Moment hierarchy for a compass–Heisenberg-type model on the pyrochlore lattice, K = (1, 1), J = 1

Spins 1/2 with Pauli matrices σ = (X, Y, Z) sit on the infinite pyrochlore lattice (corner-sharing tetrahedra). Its 3D cell has four sites (A1 to A3, B), and A2(0,0,−1) is A2 shifted by (0,0,−1) cells. Each cell's twelve bonds form two symmetry classes:
class 1, K₁ = 1: x-bonds A1–A2, A1–A2(0,0,−1), A1–A3, A1–A3(1,0,0), A2–A3, A2–A3(1,0,1) (making sheets)
class 2, K₂ = 1: y-bonds A1–B, A2–B, A3–B; z-bonds A1–B(0,1,0), A2–B(0,1,1), A3–B(−1,1,0) (making a connected net)
H = Σ K σᵞᵢσᵞⱼ + J Σ σᵢ·σⱼ counts each bond once, with J = 1. Here γ is the bond's own axis. Bound the ground-state energy per site, e.

Bounds and proved ranges are rounded outwards (lower ends down, upper ends up). Gaps and percentages come from the printed numbers.

Let k₁, k₂ be the means of ⟨σᵞσᵞ⟩ over each class and c₁, c₂ those of ⟨σ·σ⟩ over each class. Then e = 1.5 k₁ + 1.5 k₂ + 1.5 c₁ + 1.5 c₂. A symmetry that permutes the bonds' axes permutes X, Y and Z with them, by a rotation that includes time reversal if the permutation is odd. One bond is diagonal in Bell states, with levels −4, 0, 2, 2. Term by term, e ≥ −3 × 4 = −12.0000.

Any state bounds e from above. These repeat a unit along the given cell vectors, perhaps with commuting or disjoint gates on top, so that interval arithmetic can evaluate them on the infinite lattice.
optimized unit | repeated by | e ≤
eight unentangled spins | (1,0,0) (0,1,2) (0,1,0) | −1.8125 + 10⁻⁶
eight spins with 24 commuting gates exp(−iθSᶻSᶻ), one a bond, in local axes | (1,0,0) (0,1,2) (0,1,0) | −2.4441
one 16-site cluster | (1,1,1) (1,−1,1) (1,−1,−1) | −2.5290
one 16-site cluster joined by four 4-site gates | (1,1,1) (1,−1,1) (1,−1,−1) | −2.6178

The matrix ⟨P†Q⟩ over any list of operators is positive semidefinite in every state. A ground state averaged over symmetries keeps its energy, so entries can be equated under translations and 12 point operations, and many vanish or coincide by spin symmetries and time reversal. Optimizing over the remaining entries, or moments, is a semidefinite program, whose dual certificate is verified in interval arithmetic. Lists are centred on A1 and B, with 1 included, and reach is the sum of an operator's sites' distances from the centre, in bonds. For example, with A1, A2, B, B(0,1,0) as sites 0 to 3, the matrix's real part includes
P \ Q | X₀ | X₁ | X₂ | iZ₀Y₂ | iZ₀Y₃
X₀ | 1 | k₁ | ⟨X₀X₂⟩ | k₂ | ⟨Y₀Y₃⟩
X₁ | k₁ | 1 | ⟨X₀X₂⟩ | 0 | 0
X₂ | ⟨X₀X₂⟩ | ⟨X₀X₂⟩ | 1 | −⟨Y₀Y₃⟩ | 0
iZ₀Y₂ | k₂ | 0 | −⟨Y₀Y₃⟩ | 1 | ⟨Y₂Y₃⟩
iZ₀Y₃ | ⟨Y₀Y₃⟩ | 0 | 0 | ⟨Y₂Y₃⟩ | 1

rung | operators added (how many at each centre) | moments | e ≥ | relative gap to −2.6178 | uncertified k₁, k₂, c₁, c₂ | seconds
1 | X, Y, Z to reach 1 (21+21); H's own bond strings to reach 1 (18+18) | 19 | −3.2724 | 25% | −0.36, −0.32, −0.75, −0.75 | <0.1
2 | X, Y, Z to reach 4 (453+453); H's own bond strings to reach 3 (90+90) | 1271 | −3.2535 | 24% | −0.33, −0.31, −0.75, −0.77 | 2
3 | other Pauli strings on bonds to reach 2 (72+72) | 1384 | −3.1318 | 20% | −0.32, −0.30, −0.73, −0.74 | 3
4 | other Pauli strings on bonds to reach 4 (288+288); products of spins two steps apart to reach 2 (243+243) | 6140 | −3.0981 | 18% | −0.31, −0.30, −0.71, −0.74 | 59

Starting from rung 3's −3.1318, each group of operators is either dropped or extended by one shell, and the extensions' gains were used to choose rung 4:
operators | e ≥ if dropped | next reach (how many) | moments | e ≥ if extended
X, Y, Z | −3.2535 | not run | – | –
H's own bond strings | −3.1318 | 4 (144+144) | 1945 | −3.1318
other Pauli strings on bonds | −3.2535 | 3 (180+180) | 2057 | −3.1282
products of spins two steps apart | absent | 2 (243+243) | 3191 | −3.1007
Of the extensions that were run, that of products of spins two steps apart gains most, 0.0311 or 6.1% of that rung's gap.

Rung 4 raises the −12.0000 found by hand to −3.0981, with a separate certificate that isn't printed. So −3.0981 ≤ e ≤ −2.6178, which is 0.8053 to 1.2856 below the unentangled state's −1.8125. Diagonalizing 16 sites with periods (1,1,1) (1,−1,1) (1,−1,−1) gives an uncertified −2.9676. Minimizing and maximizing a mean under rung 3 and e ≤ −2.6178 bounds it too.
symmetry-averaged mean | rung 4, uncertified | best trial state | proved range
k₁ | −0.312 | −0.263 | −0.334 to −0.072
k₂ | −0.298 | −0.252 | −0.493 to −0.064
c₁ | −0.713 | −0.569 | not run
c₂ | −0.742 | −0.660 | −1.042 to −0.263

At other values of J, rung 3 and a state with commuting gates, its repeating unit and angles chosen afresh for each row, give these bounds, beside the rung's uncertified means:
J | e ≥ | e ≤ | relative gap | k₁ | k₂ | c₁ | c₂
0.25 | −1.5568 | −1.2991 | 20% | −0.32 | −0.45 | −0.18 | −0.91
0.5 | −2.0500 | −1.6447 | 25% | −0.33 | −0.33 | −0.65 | −0.76
0.75 | −2.5867 | −2.0368 | 27% | −0.33 | −0.31 | −0.71 | −0.74
1.25 | −3.6851 | −2.8596 | 29% | −0.31 | −0.29 | −0.73 | −0.75
1.5 | −4.2430 | −3.2912 | 29% | −0.30 | −0.29 | −0.74 | −0.75
2 | −5.3658 | −4.1432 | 30% | −0.29 | −0.28 | −0.74 | −0.76